Do 5fπ and 5gπ cross in He⁺ beside an antiproton?

An electron in ℝ³ has H = −½Δ − 2/r_A + 1/r_B in atomic units, with A and B fixed R apart. In ξ = (r_A+r_B)/R and η = (r_B−r_A)/R, the level 5fπ has axial angular momentum m = 1, one node in ξ and 2 nodes in η, and 5gπ has m = 1, no node in ξ and 3 nodes in η (the names are those of the united atom). Are their energies E(R) ever equal?

Bounds are rounded outwards (lower ones down, upper ones up). The column "apart by at least" and the percentage come from the printed bounds.

5fπ starts from charge 1's 5f as −1/50 + (7.619×10⁻⁵)R². At large R, 5fπ becomes A's n = 5 parabolic state with n₁ = 1, n₂ = 2, at −2/25. There it is about −2/25 + 1/R + 15/(4R²).
5gπ starts from charge 1's 5g as −1/50 + (3.925×10⁻⁵)R². At large R, 5gπ becomes A's n = 5 parabolic state with n₁ = 0, n₂ = 3, at −2/25. There it is about −2/25 + 1/R + 45/(4R²).
These series put 5gπ lower at small R and 5fπ lower at large R.

With E = −2p²/R², 2r_Ar_B(H−E) is the sum of X = −∂(ξ²−1)∂ + 1/(ξ²−1) + p²(ξ²−1) − Rξ on ξ > 1 and Y = −∂(1−η²)∂ + 1/(1−η²) + p²(1−η²) − 3Rη on |η| < 1. 5gπ pairs X's lowest eigenvalue α with Y's fourth β, and 5fπ the second with the third. As α + β grows with p and vanishes at the level, a level is above a trial energy exactly when its α + β > 0 there. On Laguerre and Legendre series, X and Y are diagonal plus a sum of squares. Dropping the squares beyond a cut gives exact floors under α and β, and zeroing the coefficients beyond it gives ceilings.
At R = 4 and p = 0.393, 5gπ has α ≤ −20.97 and β ≤ 20.86, so α + β ≤ −0.11; 5fπ has α ≥ −12.85 and β ≥ 12.95, so α + β ≥ 0.1. So 5gπ < −2(0.393/4)² < 5fπ.
At R = 7 and p = 0.68, 5gπ has α ≥ −21.9 and β ≥ 22.3, so α + β ≥ 0.4; 5fπ has α ≤ −13.6 and β ≤ 13.3, so α + β ≤ −0.3. So 5fπ < −2(0.68/7)² < 5gπ.
Hence they cross between 4 and 7. At 7, cuts at N Laguerre and L Legendre terms give:
N | L | 5fπ | 5gπ | apart by at least | time
3 | 5 | [−0.0246, −0.0162] | [−0.0205, −0.0164] | overlap | 10 ms
4 | 7 | [−0.02001, −0.01924] | [−0.01870, −0.01847] | 0.00054 | 10 ms
5 | 9 | [−0.019302, −0.019301] | [−0.018513, −0.018512] | 0.000788 | 10 ms

Bisecting [4, 7], with cuts that enclose each level to 1/30 of their difference before rounding:
R | 5gπ | 5fπ | lower | N, L (each the larger of the two levels')
5 | [−0.019108, −0.019106] | [−0.019045, −0.019044] | 5gπ | 6, 8
6 | [−0.01881, −0.01879] | [−0.01908, −0.01907] | 5fπ | 5, 8
5.5 | [−0.018954, −0.018952] | [−0.019038, −0.019037] | 5fπ | 6, 8
5.2 | [−0.0190454, −0.0190452] | [−0.0190363, −0.0190361] | 5gπ | 6, 9
5.4 | [−0.018985, −0.018983] | [−0.019036, −0.019035] | 5fπ | 6, 8
5.3 | [−0.019015, −0.019014] | [−0.019035, −0.019034] | 5fπ | 6, 9
5.25 | [−0.0190299, −0.0190298] | [−0.0190355, −0.0190352] | 5fπ | 6, 9
5.22 | [−0.0190392, −0.0190390] | [−0.0190359, −0.0190357] | 5gπ | 6, 9
5.24 | [−0.0190330, −0.0190329] | [−0.0190355, −0.0190354] | 5fπ | 6, 9
5.23 | [−0.01903606, −0.01903605] | [−0.01903563, −0.01903561] | 5gπ | 7, 10
A crossing lies in [5.23, 5.24], a range of 0.19%. The product RE falls as R grows, by the virial theorem, so the energy there is between 5.24×(−0.019033)/5.23 ≥ −0.019070 and 5.23×(−0.019036)/5.24 ≤ −0.018999, using long cuts for 5gπ's floor at 5.24 and its ceiling at 5.23.

There, uncertified, 5gπ has kinetic energy 0.0174, ⟨ξ⟩ = 9.06 and ⟨η⟩ = −0.15 in its eigenfunctions of X and Y, and 5fπ has 0.0189, 7.10 and −0.03, so the slopes differ by 0.0015/5.23 ≈ 0.00029. Both have m = 1, yet the non-crossing rule fails, because α is a further conserved quantity: about −21.4 for 5gπ and −13.2 for 5fπ.

Since RE falls, on a stretch [x, y] the difference 5gπ − 5fπ is at least (y × 5gπ's floor at y − x × 5fπ's ceiling at x)/y:
on [10.7, 12], (10.7×0.0218 − 12×0.0182)/12 ≥ 0.00123;
on [9.72, 10.7], (9.72×0.0209 − 10.7×0.0181)/10.7 ≥ 0.000885;
on [8.96, 9.72], (8.96×0.0203 − 9.72×0.0181)/9.72 ≥ 0.000612;
on [8.38, 8.96], (8.38×0.0199 − 8.96×0.0182)/8.96 ≥ 0.000411;
on [7.92, 8.38], (7.92×0.0196 − 8.38×0.0183)/8.38 ≥ 0.000224;
on [7.55, 7.92], (7.55×0.0195 − 7.92×0.0183)/7.92 ≥ 0.000289;
on [7.25, 7.55], (7.25×0.0193 − 7.55×0.0184)/7.55 ≥ 0.000133;
on [7, 7.01], (7×0.0193 − 7.01×0.01851)/7.01 ≥ 0.000762.
With one more such stretch, not shown, that excludes a crossing from 7 to 12.